Casimir inequalities for a spin-½ Heisenberg strip with three sites, two triangles and one pentagon per cell

Each cell n ∈ ℤ has spins aₙ, bₙ and cₙ of length ½ (ħ = 1), and

H = Σₙ [2 (aₙ·bₙ + aₙ·cₙ + cₙ·bₙ₊₁ + bₙ·cₙ₊₁ + cₙ·aₙ₊₂) + bₙ·aₙ₊₁].

Bound the ground-state energy per cell, e, in exact rationals by adding angular momenta.

Bounds and percentage ranges are rounded outwards (lower ends down, upper ends up), but a fraction's decimal after ≈ is rounded to the nearest. The gap and percentages come from the printed bounds.

Averaged over n, let x = ⟨aₙ·bₙ⟩, y = ⟨aₙ·cₙ + cₙ·bₙ₊₁⟩/2, z = ⟨bₙ·aₙ₊₁⟩ and u = ⟨bₙ·cₙ₊₁ + cₙ·aₙ₊₂⟩/2, so that e = 2x + 4y + z + 4u. A block here is two groups of spins, with one coupling inside each and one between them. The pairs in a group of total length A add up to [A(A + 1) − Σs(s + 1)]/2, and groups of lengths A ≥ B have a scalar product in [−B(A + 1), AB]. A block's lowest level, averaged over its images under the lattice's symmetries, is a linear inequality on the means, and a linear program combines these.

Single bonds give x ≥ −3/4, y ≥ −3/4, z ≥ −3/4 and u ≥ −3/4, so e ≥ −3/2 − 3 − 3/4 − 3 = −33/4 = −8.25.

Blocks of three spins:
- a₁·(b₁ + c₁) ≥ −½×(1 + 1), so x + y ≥ −1 (the last optimum had −3/2).
- c₁·(a₁ + b₂) ≥ −½×(1 + 1), so y ≥ −1/2 (was −3/4).
- (b₁ + a₂ + c₂)² ≥ 3/4 (spin ½ or more) puts its three pairs' sum at or above (3/4 − 3×3/4)/2, so y + z + u ≥ −3/4 (was −9/4).
- c₂·(b₁ + a₄) ≥ −½×(1 + 1), so u ≥ −1/2 (was −3/4).
Then e = 2(x + y) + y + (y + z + u) + 3u ≥ −2 − 1/2 − 3/4 − 3/2 = −19/4 = −4.75. An optimal point is x = −1/2, y = −1/2, z = 1/4, u = −1/2.

Blocks of four spins:
- b₂·(c₁ + a₂ + c₃) ≥ −½×(3/2 + 1), so x + y + u ≥ −5/4 (was −3/2).
- c₁·(a₁ + b₂ + a₃) ≥ −½×(3/2 + 1), so 2y + u ≥ −5/4 (was −3/2).
- c₂·(b₁ + a₂ + a₄) ≥ −½×(3/2 + 1), so y + 2u ≥ −5/4 (was −3/2).
Then e = 2(x + y + u) + (y + z + u) + (1/3)(2y + u) + (1/3)(y + 2u) ≥ −5/2 − 3/4 − 5/12 − 5/12 = −49/12 ≈ −4.0833. An optimal point is x = −5/12, y = −5/12, z = 1/12, u = −5/12.

Blocks of five spins:
- c₂·(b₁ + a₂ + b₃ + a₄) ≥ −½×(2 + 1), so y + u ≥ −3/4 (was −5/6).
Then e = 2(x + y + u) + (y + z + u) + (y + u) ≥ −5/2 − 3/4 − 3/4 = −4. An optimal point is x = −1/2, y = −1/2, z = 0, u = −1/4. Such blocks of six gain nothing in x, y, z and u alone.

Bring in the uncoupled p = ⟨aₙ·bₙ₊₁⟩, q = ⟨aₙ·aₙ₊₂ + bₙ·bₙ₊₂⟩/2 and r = ⟨bₙ·aₙ₊₃⟩, which must cancel in the end:
- With b₁ + a₂ + b₃ + a₄ of length 0, 1 or 2, 4 c₂·(b₁ + a₂ + b₃ + a₄) + b₁·a₂ + b₁·b₃ + b₁·a₄ + a₂·b₃ + a₂·a₄ + b₃·a₄ is at least 0 − 3/2 = −3/2, −4 − 1/2 = −9/2 or −6 + 3/2 = −9/2, so 8y + 2z + 8u + p + 2q + r ≥ −9/2.
- With b₂ + a₃ of length 0 or 1, −2 a₁·(b₂ + a₃) + b₂·a₃ is at least 0 − 3/4 = −3/4 or −1 + 1/4 = −3/4, so z − 2p − 2q ≥ −3/4.
- With b₁ + a₂ of length 0 or 1, −2 a₄·(b₁ + a₂) + b₁·a₂ is at least 0 − 3/4 = −3/4 or −1 + 1/4 = −3/4, so z − 2q − 2r ≥ −3/4.
Then e = 2(x + y + u) + (2/5)(y + z + u) + (1/5)(8y + 2z + 8u + p + 2q + r) + (1/10)(z − 2p − 2q) + (1/10)(z − 2q − 2r) ≥ −5/2 − 3/10 − 9/10 − 3/40 − 3/40 = −77/20 = −3.85. An optimal point is x = −13/20, y = −1/4, z = −3/20, u = −7/20, p = 1/4, q = 1/20, r = 1/4.

Bring in the uncoupled t = ⟨aₙ·aₙ₊₁ + bₙ·bₙ₊₁⟩/2, which must cancel in the end:
- With b₂ + a₃ of length 0 or 1, (b₂ + a₃)·(c₁ + a₂ + b₃ + c₃) + 3 b₂·a₃ is at least 0 − 9/4 = −9/4 or −3 + 3/4 = −9/4, so 2x + 2y + 3z + 2u + 2t ≥ −9/4.
- With a₂ + b₂ + a₃ of length ½ or 3/2, −3 a₁·(a₂ + b₂ + a₃) + a₂·b₂ + a₂·a₃ + b₂·a₃ is at least −3/4 − 3/4 = −3/2 or −9/4 + 3/4 = −3/2, so x + z − 3p − 3q − 2t ≥ −3/2.
Then e = (2/23)(2x + 2y + 3z + 2u + 2t) + (40/23)(x + y + u) + (2/23)(x + z − 3p − 3q − 2t) + (6/23)(8y + 2z + 8u + p + 2q + r) + (3/23)(z − 2q − 2r) ≥ −9/46 − 50/23 − 3/23 − 27/23 − 9/92 = −347/92 ≈ −3.7717. An optimal point is x = −49/92, y = −43/92, z = 15/92, u = −1/4, p = 19/92, q = 1/4, r = 19/92, t = −11/92.

All two-group blocks of up to six among nine consecutive spins (ordered a₁, b₁, c₁, a₂, …), with 16 unknowns, give e ≥ −15/4 = −3.75 from 8 inequalities, a separate certificate that is not printed. The uncoupled p, q, r and t were picked with hindsight, by trying subsets of the means in this program's certificate.

From above, take products of blocks in which two groups at full length are coupled to their least total spin. The projection theorem gives the moments, and a bond between blocks has their product. Periods of 1, 2 and 3 cells were searched.
- Single spins, repeated every two cells: point a₁, b₂, c₂ up and b₁, c₁, a₂ down. Then x = −1/4, y = −1/4, z = 1/4 and u = −1/4, so e ≤ −9/4 = −2.25.
- Pairs: nothing lower was found.
- Up to four spins, repeated every two cells: couple b₁ + c₁ (spin 1) with a₁ to total spin ½, pointing up, so that, for example, ⟨a₁·b₁⟩ = −1/2, ⟨bᶻ₁⟩ = 1/3 and ⟨aᶻ₁⟩ = −1/6; likewise b₂ + c₂ with a₂, pointing down. Then x = −1/2, y = (−2×1/2 − 2×1/9)/4 = −11/36, z = 1/18 and u = (−2×1/9 − 2×1/18)/4 = −1/12, so e ≤ −5/2 = −2.5.

Numerically, weighted clusters of 13 spins certify e ≥ −3.501 (0.9 s for the best cluster tried), and a matrix-product state of bond dimension 32 certifies e ≤ −3.337 (1 s). The gap between the rational bounds −15/4 (from all two-group blocks) and −5/2 is 1.25, about 37% of |e| ≈ 3.337. By the numerical bounds, the rational lower bound's own error is 19 to 34% of that gap.

The matrix-product state has x = −0.4460, y = −0.3367, z = 0.1883, u = −0.3216, p = 0.1645, q = 0.1626, r = 0.1484 and t = −0.1642 (uncertified). Its excess over −347/92, which includes its own error, is the sum of each inequality's slack times its multiplier:

inequality | slack | multiplier | product
2x + 2y + 3z + 2u + 2t ≥ −9/4 | 0.2779 | 2/23 | 0.0242
x + y + u ≥ −5/4 | 0.1457 | 40/23 | 0.2534
x + z − 3p − 3q − 2t ≥ −3/2 | 0.5894 | 2/23 | 0.0513
8y + 2z + 8u + p + 2q + r ≥ −9/2 | 0.2483 | 6/23 | 0.0648
z − 2q − 2r ≥ −3/4 | 0.3163 | 3/23 | 0.0413

These products, from the rounded means, add up to 0.4350.

With coupling J on the x, y and u bonds, e = Jx + 2Jy + z + 2Ju. Keep to coupled pairs. Other blocks then matter too:
- b₁·(a₁ + a₂) ≥ −½×(1 + 1), so x + z ≥ −1.

J | optimal x, y, z, u | e ≥
0 to 1/3 | −1/4, −1/4, −3/4, 1/4 | −3/4 − (1/4)J
1/3 to 1 | −3/4, −1/4, −1/4, −1/4 | −1/4 − (7/4)J
1 to 4 | −1/2, −1/2, 0, −1/4 | −2J